Order of two Bloch levels at H in a hexagonal lattice with space group P6̄m2

A particle in the infinite continuum has H = −∇² + V, with

V = 0.05 C₁ + 0.05 C₂ − 0.05 C₃
C₁ = cos z
C₂ = cos 2z
C₃ = [sin x − sin y − sin(x − y)] cos z

The coordinates are the phases bᵢ·r of the cell's reciprocal basis, so ∇² = ∂x² + ∂x∂y + ∂y² + 0.25∂z², with energies in units of ħ²b₁²/2m. Reciprocal vectors G = (h, j, l) have integer entries, and |G|² = h² + hj + j² + 0.25l².

At Bloch vectors ±k, with k = (1/3, 1/3, 1/2), sector A is even under (x, y, z) → (−y, −x, z) and (−x + y, −x, −z). Sector B is odd under (−x + y, y, z) and (−y, x − y, −z). Bound their lowest levels, E_A and E_B, and Δ = E_B − E_A.

Bounds and percentage ranges are rounded outwards (lower limits down, upper ones up). Percentages, and bounds on Δ for this V, come from the printed numbers.

Term by term V ≥ −(0.05×1 + 0.05×1 + 0.05×3) = −0.25, and subdividing the cell proves V ≥ v = −0.131.

Sector A has symmetrized waves of kinetic energy 19/48, 43/48, 67/48, …, of which seven are needed.

function | kinetic energy t | mean square
f₁ = [cos(2x/3 − y/3) + cos(x/3 − 2y/3) + cos(x/3 + y/3)] cos(z/2) | 19/48 | 3/4
f₂ = [cos(2x/3 − y/3) + cos(x/3 − 2y/3) + cos(x/3 + y/3)] cos(3z/2) | 43/48 | 3/4
f₃ = [cos(2x/3 − y/3) + cos(x/3 − 2y/3) + cos(x/3 + y/3)] cos(5z/2) | 91/48 | 3/4
f₄ = [sin(5x/3 − 4y/3) − sin(5x/3 − y/3) + sin(4x/3 − 5y/3) − sin(4x/3 + y/3) − sin(x/3 − 5y/3) + sin(x/3 + 4y/3)] cos(z/2) | 115/48 | 3/2
f₅ = [sin(5x/3 − 4y/3) − sin(5x/3 − y/3) + sin(4x/3 − 5y/3) − sin(4x/3 + y/3) − sin(x/3 − 5y/3) + sin(x/3 + 4y/3)] cos(3z/2) | 139/48 | 3/2
f₆ = [cos(2x/3 − y/3) + cos(x/3 − 2y/3) + cos(x/3 + y/3)] cos(7z/2) | 163/48 | 3/4
f₇ = [sin(5x/3 − 4y/3) − sin(5x/3 − y/3) + sin(4x/3 − 5y/3) − sin(4x/3 + y/3) − sin(x/3 − 5y/3) + sin(x/3 + 4y/3)] cos(5z/2) | 187/48 | 3/2

C₁f₁ = (1/2) f₁ + (1/2) f₂
C₂f₁ = (1/2) f₂ + (1/2) f₃
C₃f₁ = −(1/4) f₄ − (1/4) f₅
Vf₁ = 0.025 f₁ + 0.05 f₂ + 0.025 f₃ + 0.0125 f₄ + 0.0125 f₅
C₁f₂ = (1/2) f₁ + (1/2) f₃
C₂f₂ = (1/2) f₁ + (1/2) f₆
C₃f₂ = −(1/4) f₄ − (1/4) f₇
Vf₂ = 0.05 f₁ + 0.025 f₃ + 0.0125 f₄ + 0.025 f₆ + 0.0125 f₇

So f₁ has energy θ = 19/48 + 0.025 = 101/240, and squared couplings (after normalization) w₂ = 0.05² = 0.0025, w₃ = 0.025² = 0.000625, w₄ = 0.0125²×2 = 0.0003125 and w₅ = 0.0125²×2 = 0.0003125. Orthogonal to f₁ and f₂, H ≥ t + v ≥ 67/48 − 0.131 = 7589/6000. So E = 0.4149 is a lower bound if the Schur complement of H − E on f₁ and f₂ is nonnegative. Each other function lowers that by at most the product of its couplings over t + v − E, which leaves 3/4 × [[a, b], [b, c]], with
a = 89/15000 − 0.000625/(20249/15000) − 0.0003125/(27749/15000) − 0.0003125/(35249/15000) ≥ 0.00516
c = 3607/7500 − 0.000625/(20249/15000) − 0.0003125/(27749/15000) − 0.000625/(42749/15000) − 0.0003125/(50249/15000) ≥ 0.47998
|b| = |0.05 − 0.000625/(20249/15000) − 0.0003125/(27749/15000)| ≤ 0.04937
As a > 0 and ac ≥ b², E_A ≥ 0.4149. From above, f₁ + u f₂ has energy (101/240 + 0.1 u + (43/48) u²)/(1 + u²), and u = −0.1 gives E_A ≤ 0.4157.

Sector B starts at t = 19/48, 43/48, 67/48, …, of which eight are needed.

function | t | mean square
g₁ = [sin(2x/3 − y/3) − sin(x/3 − 2y/3) − sin(x/3 + y/3)] sin(z/2) | 19/48 | 3/4
g₂ = [sin(2x/3 − y/3) − sin(x/3 − 2y/3) − sin(x/3 + y/3)] sin(3z/2) | 43/48 | 3/4
g₃ = [sin(2x/3 − y/3) − sin(x/3 − 2y/3) − sin(x/3 + y/3)] sin(5z/2) | 91/48 | 3/4
g₄ = [cos(5x/3 − 4y/3) − cos(5x/3 − y/3) − cos(4x/3 − 5y/3) + cos(4x/3 + y/3) + cos(x/3 − 5y/3) − cos(x/3 + 4y/3)] sin(z/2) | 115/48 | 3/2
g₅ = [cos(5x/3 − 4y/3) − cos(5x/3 − y/3) − cos(4x/3 − 5y/3) + cos(4x/3 + y/3) + cos(x/3 − 5y/3) − cos(x/3 + 4y/3)] sin(3z/2) | 139/48 | 3/2
g₆ = [sin(2x/3 − y/3) − sin(x/3 − 2y/3) − sin(x/3 + y/3)] sin(7z/2) | 163/48 | 3/4
g₇ = [cos(5x/3 − 4y/3) − cos(5x/3 − y/3) − cos(4x/3 − 5y/3) + cos(4x/3 + y/3) + cos(x/3 − 5y/3) − cos(x/3 + 4y/3)] sin(7z/2) | 259/48 | 3/2
g₈ = [sin(2x/3 − y/3) − sin(x/3 − 2y/3) − sin(x/3 + y/3)] sin(9z/2) | 259/48 | 3/4

C₁g₁ = −(1/2) g₁ + (1/2) g₂
C₂g₁ = −(1/2) g₂ + (1/2) g₃
C₃g₁ = −(1/4) g₄ + (1/4) g₅
Vg₁ = −0.025 g₁ + 0.025 g₃ + 0.0125 g₄ − 0.0125 g₅
C₁g₃ = (1/2) g₂ + (1/2) g₆
C₂g₃ = (1/2) g₁ + (1/2) g₈
C₃g₃ = (1/4) g₅ + (1/4) g₇
Vg₃ = 0.025 g₁ + 0.025 g₂ − 0.0125 g₅ + 0.025 g₆ − 0.0125 g₇ + 0.025 g₈

Here θ = 19/48 − 0.025 = 89/240, and w₃ = 0.025² = 0.000625, w₄ = 0.0125²×2 = 0.0003125 and w₅ = 0.0125²×2 = 0.0003125. Keeping g₁ and g₃, with E = 0.3701 below 43/48 − 0.131:
a = 11/15000 − 0.0003125/(28421/15000) − 0.0003125/(35921/15000) ≥ 0.00043
c = 11443/7500 − 0.000625/(5921/15000) − 0.0003125/(35921/15000) − 0.000625/(43421/15000) − 0.0009375/(73421/15000) ≥ 1.52361
|b| = |0.025 − 0.0003125/(35921/15000)| ≤ 0.02487
As a > 0 and ac ≥ b², E_B ≥ 0.3701. From above, g₁ + u g₃ has energy (89/240 + 0.05 u + (91/48) u²)/(1 + u²), and u = −0.016 gives E_B ≤ 0.3705.

So far −0.0456 ≤ Δ ≤ −0.0444, which already puts B lower. Now let P project on a sector's n functions of least kinetic energy, listed above or not. Ritz's upper bound ignores the rest. Schur's lower bound keeps the couplings to them, but lowers V to −0.131 among them. Aronszajn's lowers W = V + 0.131 ≥ 0 to WP(PWP)⁻¹PW, and also bounds the second level, which Temple's inequality needs.

sector | n | Ritz (upper) | Schur | Aronszajn | Temple | (upper − best lower)/splitting | time
A | 1 | 0.4209 | 0.4129 | 0.4133 | 0.4106 | 17% | 4 ms
A | 3 | 0.41563 | 0.41498 | 0.41499 | 0.41342 | 1.4% | 4 ms
A | 7 | 0.41517 | 0.41504 | 0.41504 | 0.41454 | 0.29% | 5 ms
A | 16 | 0.41504788 | 0.41504778 | 0.41504778 | 0.41504692 | 0.00022% | 6 ms
B | 1 | 0.37084 | 0.37008 | 0.37009 | 0.36766 | 1.7% | 4 ms
B | 3 | 0.37084 | 0.37008 | 0.37009 | 0.36844 | 1.7% | 4 ms
B | 7 | 0.37027 | 0.37014 | 0.37014 | 0.36968 | 0.29% | 4 ms
B | 16 | 0.37014747 | 0.37014734 | 0.37014734 | 0.37014637 | 0.00029% | 5 ms

Hence −0.04490054 ≤ Δ ≤ −0.04490031, and B is lower. Among all the levels at this k (uncertified), E_A is band 5 and E_B is band 2.

First-order perturbation theory gives Δ = −0.05. Second order gives 101/240 − 0.0025/0.5 − 0.000625/1.5 − 0.0003125/2 − 0.0003125/2.5 ≈ 0.4151354 for A, which is provably too high, by 0.19% to 0.20% of |Δ|. For B it gives 89/240 − 0.000625/1.5 − 0.0003125/2 − 0.0003125/2.5 ≈ 0.3701354, which is provably too low, by about 0.027% of |Δ|.

By Hellmann–Feynman, ⟨C⟩ is a level's slope in that term's amplitude. The means in the converged states are uncertified, and the last column is proved.

term | mean in f₁ | in state A | in g₁ | in state B | Δ without the term
C₁ | 1/2 | 0.39 | −1/2 | −0.50 | [−0.000001, 0.000001]
C₂ | 0 | −0.12 | 0 | −0.02 | [−0.0500, −0.0499]
C₃ | 0 | 0.01 | 0 | 0.01 | [−0.0449, −0.0448]